Ising model on the stretched triangular lattice, with J₁, J₂, J₃ and J₄

The infinite stretched triangular lattice consists of the integer points (x, y) with x + y even, with metric R² = x² + 5y². Each site has a spin σ = ±1, and H = Σ J σᵢσⱼ, counting each pair once, with couplings labelled by symmetry class.

class | R² | example | pairs per site
1 | 4 | (0,0) to (2,0) | 1
2 | 6 | (0,0) to (1,1) | 2
3 | 14 | (0,0) to (3,1) | 2
4 | 16 | (0,0) to (4,0) | 1

Bound the ground-state energy per site, E₀, for (J₁, J₂, J₃, J₄) = (4, 3, 1, 2), (4, 4, −3, 1), (5, −5, 1, 2), (3, 1, 2, 1) and (6, 4, 1, −1).

With spatial averages C = ⟨σᵢσⱼ⟩, the energy per site is E = J₁C₁ + 2J₂C₂ + 2J₃C₃ + J₄C₄. An inequality that holds in every state of a small cluster can be averaged over all the cluster's symmetry images. That makes it a linear constraint on these moments in any configuration, periodic or not. Below, a, b, c, … are the values on a cluster's sites, in order, and brackets give the classes of their pairs. Each step adds a constraint that the last optimum violates, and minimizes E again. The steps were picked from a wider search, with the final certificate known.

For (4, 3, 1, 2), E = 4C₁ + 6C₂ + 2C₃ + 2C₄. Term by term, E ≥ −14 at the moments (C₁, C₂, C₃, C₄) = (−1, −1, −1, −1).
On the triangle a (0,0), b (2,0), c (1,1) [ab in class 1; ac, bc in 2], ⟨(a+b+c)²⟩ = 3 + 2C₁ + 4C₂ ≥ 1, as the sum is odd, so L₁ = 1 + C₁ + 2C₂ ≥ 0. It was −2 at the last optimum; now linear programming gives E ≥ −8 at (−1, 0, −1, −1).
On the triangle a (0,0), b (4,0), c (1,1) [ac in 2; bc in 3; ab in 4], (a+b+c)² ≥ 1 gives L₂ = 1 + C₂ + C₃ + C₄ ≥ 0. It was −1; now E ≥ −6 at (−1, 0, −1, 0).
On (−2,0), (0,0), (2,0) [ab, bc in 1; ac in 4], (a+b+c)² ≥ 1 gives L₃ = 1 + 2C₁ + C₄ ≥ 0. It was −1; now E ≥ −26/5 at (−3/5, −1/5, −1, 1/5).
On (−2,0), (0,0), (1,1) [ab in 1; bc in 2; ac in 3], (a+b+c)² ≥ 1 gives L₄ = 1 + C₁ + C₂ + C₃ ≥ 0. It was −4/5; now E ≥ −14/3 at (−1/3, −1/3, −1/3, −1/3).
On a (−2,0), b (0,0), c (2,0), d (−1,1), e (1,1) [ab, bc, de in 1; ad, bd, be, ce in 2; ae, cd in 3; ac in 4], ⟨(a+b+c+d+e)²⟩ = 5 + 6C₁ + 8C₂ + 4C₃ + 2C₄ ≥ 1, so L₅ = 2 + 3C₁ + 4C₂ + 2C₃ + C₄ ≥ 0. It was −4/3; now E ≥ −4 at (0, −1/2, 1/2, −1).
The certificate is E + 4 = L₁ + L₅ + (1 + C₄), in which no term is negative. From above, a search of periodic cells suggests σ = −1 only where 3x − y ≡ 0, 2 mod 8 (4-site cell). Per cell 2 of 4, 6 of 8, 2 of 8 and 4 of 4 pairs are antiparallel, which matches the optimum, so E₀ = −4.
Relative to the ordering energy (a uniformly random configuration’s energy minus this one’s), 4, the gap went 250%, 100%, 50%, 30%, 17%, 0, and dropping one constraint reopens it to 17% (L₁) or 17% (L₅). For general couplings the multipliers are J₂ − 2J₃ on L₁, (J₁ − J₂ − J₃)/2 on L₃, J₃ on L₅ and (J₂ + 2J₄ − J₁ − J₃)/2 on (1 + C₄). Varying J₄ alone, the proof holds for J₄ ≥ 1. Below 1 the structure is beaten by σ = −1 only where x ≡ 0 mod 2 (2-site cell), with moments (1, −1, −1, 1).

For (4, 4, −3, 1), E = 4C₁ + 8C₂ − 6C₃ + C₄. With L₁ to L₅, E ≥ −11 at (0, −1/2, 1, −1).
On the sites of L₂, (a+b−c)² ≥ 1 gives L₆ = 1 − C₂ − C₃ + C₄ ≥ 0. It was −1/2, but (1, −1, 1, −1) still reaches −11.
On the sites of L₄, (b+c−a)² ≥ 1 gives L₇ = 1 − C₁ + C₂ − C₃ ≥ 0. It was −2; now E ≥ −31/3 at (−1/3, −1/3, 1, −1/3).
The certificate is E + 31/3 = (13/3)L₁ + L₆ + (1/3)L₇ + (14/3)(1 − C₃). Take σ = −1 only where x ≡ 0 mod 3 (3-site cell). Per cell 2 of 3, 4 of 6, 0 of 6 and 2 of 3 pairs are antiparallel, which matches the optimum, so E₀ = −31/3.
Relative to the ordering energy, 31/3, the gap went 6.5%, 6.5%, 0, and dropping one constraint reopens it to 31% (L₁) or 6.5% (L₇). Dropping just L₆ costs nothing. As C₂ = −1/3 + (1/3)L₁ + (1/3)L₇ − (1/3)(1 − C₃), any configuration within ε of E₀ has −1/3 − (1/14)ε ≤ C₂ ≤ −1/3 + ε.

For (5, −5, 1, 2), E = 5C₁ − 10C₂ + 2C₃ + 2C₄. With L₁ to L₇, E ≥ −15 at (−1, 1, −1, 1).
On the sites of L₁, (a+b−c)² ≥ 1 gives L₈ = 1 + C₁ − 2C₂ ≥ 0. It was −2; now E ≥ −9 at (1, 1, −1, −1).
On the sites of L₄, (a−b+c)² ≥ 1 gives L₉ = 1 − C₁ − C₂ + C₃ ≥ 0. It was −2; now E ≥ −8 at (0, 1/2, −1/2, −1).
The certificate is E + 8 = (3/2)L₂ + (11/2)L₈ + (1/2)L₉ + (1/2)(1 + C₄). Take σ = −1 only where x − y ≡ 0, 2 mod 8 (4-site cell). Per cell 2 of 4, 2 of 8, 6 of 8 and 4 of 4 pairs are antiparallel, which matches the optimum, so E₀ = −8.
Relative to the ordering energy, 8, the gap went 88%, 13%, 0, and dropping one constraint reopens it to 88% (L₈) or 13% (L₉). Dropping just L₂ costs nothing. The simpler choice of σ = −1 only where x − y ≡ 0 mod 4 (2-site cell) has moments (−1, 0, 0, 1), so the certificate's nonzero terms are L₂ = 2, L₉ = 2 and 1 + C₄ = 2, and it lies (3/2)·2 + (1/2)·2 + (1/2)·2 = 5 above the lower bound.

For (3, 1, 2, 1), E = 3C₁ + 2C₂ + 4C₃ + C₄. With L₁ to L₉, E ≥ −14/3 at (−1/3, 1/3, −1, −1/3).
The certificate is E + 14/3 = (1/3)L₃ + (2/3)L₅ + (1/3)L₈ + (8/3)(1 + C₃). Take σ = −1 only where x ≡ 0, 1, 2 mod 6 (6-site cell). Per cell 4 of 6, 4 of 12, 12 of 12 and 4 of 6 pairs are antiparallel, which matches the optimum, so E₀ = −14/3.
For general couplings the multipliers are (5J₄ − J₁ − J₂)/3 on L₃, (J₁ + J₂ − 2J₄)/3 on L₅, (2J₁ − J₂ − 4J₄)/3 on L₈ and (6J₃ + 4J₄ − 2J₁ − 2J₂)/3 on (1 + C₃). Varying J₃ alone, the proof holds for J₃ ≥ 2/3. Below 2/3 the structure is beaten by σ = −1 only where x − y ≡ 0 mod 4 (2-site cell), with moments (−1, 0, 0, 1).

For (6, 4, 1, −1), E = 6C₁ + 8C₂ + 2C₃ − C₄. With L₁ to L₉, E ≥ −7 at (−1, 0, 0, 1).
The certificate is E + 7 = 3L₁ + 2L₄ + (1 + C₁) + (1 − C₄). Take σ = −1 only where x − y ≡ 0 mod 4 (2-site cell). Per cell 2 of 2, 2 of 4, 2 of 4 and 0 of 2 pairs are antiparallel, which matches the optimum, so E₀ = −7.
Relative to the ordering energy, 7, dropping one constraint reopens the gap to 29% (L₁). Dropping just L₄ costs nothing. For general couplings the multipliers are J₂ − J₃ on L₁, 2J₃ on L₄, J₁ − J₂ − J₃ on (1 + C₁) and −J₄ on (1 − C₄). Varying J₄ alone, the proof holds for J₄ ≤ 0.

The searches whose results were kept took 0.4 s.